Quenched free energy of a disordered hard-core gas with second-neighbour attraction

No two neighbouring sites of an infinite chain may both be occupied. A step adds a site, with weight u if occupied, times x if it and the site two back both are. Steps are independently of type A with (x, u) = (4, 3) or B with (x, u) = (1, 1), equally likely. Bound γ = lim ⟨ln Z⟩/N = −βf per step.

Bounds are rounded outwards (lower ones down, upper ones up), and the gaps between them come from the printed numbers.

The state is the last two sites, 00, 01 or 10. From the old state (row) to the new (column), the transfer matrices are A = [1 3 0; 0 0 1; 1 12 0] and B = [1 1 0; 0 0 1; 1 1 0].

By Jensen, averaging Z itself bounds γ from above: (1/2)A + (1/2)B = [2 4 0; 0 0 2; 2 13 0]/2 has the characteristic polynomial 2λ³ − 2λ² − 13λ + 9 and top eigenvalue 2.7630, so γ ≤ 1.0164. Multiplying each type's matrix by some c > 0 only adds ⟨ln c⟩ to γ, but can improve this annealed bound (Morita). Annealing shifts the types' frequencies to 0.678 and 0.322, and c = (2, 5) counters that. It gives [7 11 0; 0 0 7; 7 29 0]/2, with eigenvalue 8.0890, and subtracting (1/2) ln 2 + (1/2) ln 5 leaves γ ≤ 0.9393. Such weights on runs of 2, 3 and 4 steps give 0.9288, 0.9199 and 0.9168. From below, ln Z is convex in the entries' logarithms, so each entry may be replaced by its geometric mean: [1 1.73205 0; 0 0 1; 1 3.46410 0] has eigenvalue 2.21204, and γ ≥ 0.7939.

End the product of matrices with the column e = (4, 1, 3), which doesn't change γ. A step M after the k steps W multiplies Z by a weighted mean of the ratios of WMe's components to We's, whatever came earlier. So the mean logarithms of the least and greatest ratio bound γ.
k = 0: Ae = (7, 3, 16): 7/4 to 16/3; Be = (5, 3, 5): 5/4 to 3. So (1/2) ln(7/4) + (1/2) ln(5/4) ≤ γ ≤ (1/2) ln(16/3) + (1/2) ln 3, or 0.391 ≤ γ ≤ 1.387.
k = 1: AAe = (16, 16, 43): 16/7 to 16/3; ABe = (14, 5, 41): 5/3 to 41/16; BAe = (10, 16, 10): 2 to 16/3; BBe = (8, 5, 8): 8/5 to 5/3. So (1/4) ln(16/7) + (1/4) ln(5/3) + (1/4) ln 2 + (1/4) ln(8/5) ≤ γ ≤ (1/2) ln(16/3) + (1/4) ln(41/16) + (1/4) ln(5/3), or 0.625 ≤ γ ≤ 1.200.
k = 2: AAAe = (64, 43, 208): 43/16 to 208/43; AABe = (29, 41, 74): 74/43 to 41/16; ABAe = (58, 10, 202): 2 to 202/41; ABBe = (23, 8, 68): 8/5 to 68/41; BAAe = (32, 43, 32): 43/16 to 16/5; BABe = (19, 41, 19): 19/10 to 41/16; BBAe = (26, 10, 26): 2 to 13/4; BBBe = (13, 8, 13): 8/5 to 13/8. So 0.686 ≤ γ ≤ 1.049.
k = 3: AAAAe = (193, 208, 580): 145/52 to 208/43; AAABe = (152, 74, 521): 74/43 to 521/208; AABAe = (88, 202, 178): 89/37 to 202/41; AABBe = (47, 68, 119): 119/74 to 68/41; ABAAe = (161, 32, 548): 274/101 to 16/5; ABABe = (142, 19, 511): 19/10 to 511/202; ABBAe = (56, 26, 146): 73/34 to 13/4; ABBBe = (37, 13, 109): 109/68 to 13/8; BAAAe = (107, 208, 107): 107/32 to 208/43; BAABe = (70, 74, 70): 74/43 to 35/16; BABAe = (68, 202, 68): 68/19 to 202/41; BABBe = (31, 68, 31): 31/19 to 68/41; BBAAe = (75, 32, 75): 75/26 to 16/5; BBABe = (60, 19, 60): 19/10 to 30/13; BBBAe = (36, 26, 36): 36/13 to 13/4; BBBBe = (21, 13, 21): 21/13 to 13/8. So 0.781 ≤ γ ≤ 1.030.

Gaps are relative to the plain annealed bound's excess over the last row's midpoint, 0.103.
k | sequences | γ ≥ | γ ≤ | gap | time
3 | 16 | 0.781 | 1.030 | 242% | <0.01 s
4 | 32 | 0.808 | 0.986 | 173% | <0.01 s
5 | 64 | 0.856 | 0.976 | 117% | <0.01 s
6 | 128 | 0.867 | 0.950 | 81% | <0.01 s
7 | 256 | 0.887 | 0.944 | 55% | <0.01 s
8 | 512 | 0.892 | 0.931 | 38% | <0.01 s
10 | 2,048 | 0.903 | 0.922 | 18% | 0.01 s
12 | 8,192 | 0.9085 | 0.9170 | 8.3% | 0.05 s
14 | 32,768 | 0.9109 | 0.9149 | 3.9% | 0.2 s
16 | 131,072 | 0.9121 | 0.9140 | 1.8% | 0.7 s
18 | 524,288 | 0.91265 | 0.91352 | 0.84% | 3 s

The periodic chain AB = [1 1 3; 1 1 0; 1 1 12] grows at 1.2545 per step, above γ. Long pure stretches, with eigenvalues 3.6253 and (1 + √5)/2, give 0.8846, below γ.